Quenched free energy of a disordered mixture of dimers and trimers on a chain

Rods of two and three sites cover part of an infinite chain without overlapping. A step adds a site, with weight u if a dimer starts there, v if a trimer does, or w if it is empty. Steps are independently of type A with (u, v, w) = (1, 2, 1), B with (u, v, w) = (2, 1, 1) or C with (u, v, w) = (1, 1, 2), with probabilities 1/2, 1/4 and 1/4. Bound γ = lim ⟨ln Z⟩/N = −βf per step.

Bounds are rounded outwards (lower ones down, upper ones up), and the gaps between them come from the printed numbers.

The state is how many further sites are already covered, 0, 1 or 2. From the old state (row) to the new (column), the transfer matrices are A = [1 1 2; 1 0 0; 0 1 0], B = [1 2 1; 1 0 0; 0 1 0] and C = [2 1 1; 1 0 0; 0 1 0].

By Jensen, averaging Z itself bounds γ from above: (1/2)A + (1/4)B + (1/4)C = [5 5 6; 4 0 0; 0 4 0]/4 has the characteristic polynomial 4λ³ − 5λ² − 5λ − 6 and top eigenvalue 2.1538, so γ ≤ 0.7673. Multiplying each type's matrix by some c > 0 only adds ⟨ln c⟩ to γ, but can improve this annealed bound (Morita). Annealing shifts the types' frequencies to 0.462, 0.249 and 0.289, and c = (14, 13, 11) counters that. It gives [63 65 80; 52 0 0; 0 52 0]/4, with eigenvalue 27.7512, and subtracting (1/2) ln 14 + (1/4) ln 13 + (1/4) ln 11 leaves γ ≤ 0.7631. Such weights on runs of 2 and 3 steps give 0.762954 and 0.762940. From below, ln Z is convex in the entries' logarithms, so each entry may be replaced by its geometric mean: [1.1892 1.1892 1.4142; 1 0 0; 0 1 0] has eigenvalue 2.0849, and γ ≥ 0.7347.

End the product of matrices with the column e = (4, 2, 1), which doesn't change γ. A step M after the k steps W multiplies Z by a weighted mean of the ratios of WMe's components to We's, whatever came earlier. So the mean logarithms of the least and greatest ratio bound γ.
k = 0: Ae = (8, 4, 2): 2; Be = (9, 4, 2): 2 to 9/4; Ce = (11, 4, 2): 2 to 11/4. So ln 2 ≤ γ ≤ (1/2) ln 2 + (1/4) ln(9/4) + (1/4) ln(11/4), or 0.693 ≤ γ ≤ 0.803.
k = 1: AAe = (16, 8, 4): 2; ABe = (17, 9, 4): 2 to 9/4; ACe = (19, 11, 4): 2 to 11/4; BAe = (18, 8, 4): 2; BBe = (19, 9, 4): 2 to 9/4; BCe = (21, 11, 4): 2 to 11/4; CAe = (22, 8, 4): 2; CBe = (24, 9, 4): 2 to 9/4; CCe = (28, 11, 4): 2 to 11/4. So 0.693 ≤ γ ≤ 0.803.
k = 2: AAAe = (32, 16, 8): 2; AABe = (34, 17, 9): 17/8 to 9/4; AACe = (38, 19, 11): 19/8 to 11/4; ABAe = (34, 18, 8): 2; ABBe = (36, 19, 9): 19/9 to 9/4; ABCe = (40, 21, 11): 7/3 to 11/4; ACAe = (38, 22, 8): 2; ACBe = (41, 24, 9): 41/19 to 9/4; ACCe = (47, 28, 11): 47/19 to 11/4; BAAe = (36, 16, 8): 2; BABe = (39, 17, 9): 17/8 to 9/4; BACe = (45, 19, 11): 19/8 to 11/4; BBAe = (38, 18, 8): 2; BBBe = (41, 19, 9): 19/9 to 9/4; BBCe = (47, 21, 11): 7/3 to 11/4; BCAe = (42, 22, 8): 2; BCBe = (46, 24, 9): 24/11 to 9/4; BCCe = (54, 28, 11): 28/11 to 11/4; CAAe = (44, 16, 8): 2; CABe = (47, 17, 9): 17/8 to 9/4; CACe = (53, 19, 11): 19/8 to 11/4; CBAe = (48, 18, 8): 2; CBBe = (51, 19, 9): 19/9 to 9/4; CBCe = (57, 21, 11): 7/3 to 11/4; CCAe = (56, 22, 8): 2; CCBe = (61, 24, 9): 61/28 to 9/4; CCCe = (71, 28, 11): 71/28 to 11/4. So 0.754 ≤ γ ≤ 0.803.

Gaps are relative to the plain annealed bound's excess over the last row's midpoint, 0.0044.
k | sequences | γ ≥ | γ ≤ | gap | time
2 | 27 | 0.754 | 0.803 | 1114% | <0.01 s
3 | 81 | 0.754 | 0.767 | 295% | <0.01 s
4 | 243 | 0.7589 | 0.7659 | 159% | <0.01 s
5 | 729 | 0.7621 | 0.7657 | 82% | <0.01 s
6 | 2,187 | 0.76219 | 0.76318 | 23% | 0.01 s
7 | 6,561 | 0.76268 | 0.76316 | 11% | 0.04 s
8 | 19,683 | 0.76287 | 0.76312 | 5.7% | 0.1 s
10 | 177,147 | 0.762919 | 0.762953 | 0.77% | 1 s

The periodic chain ABCA = [11 10 16; 6 5 8; 3 3 4] grows at 0.7568 per step, below γ. Long pure stretches, with eigenvalues 2, 2.1479 and 2.5468, give 0.7714, above γ.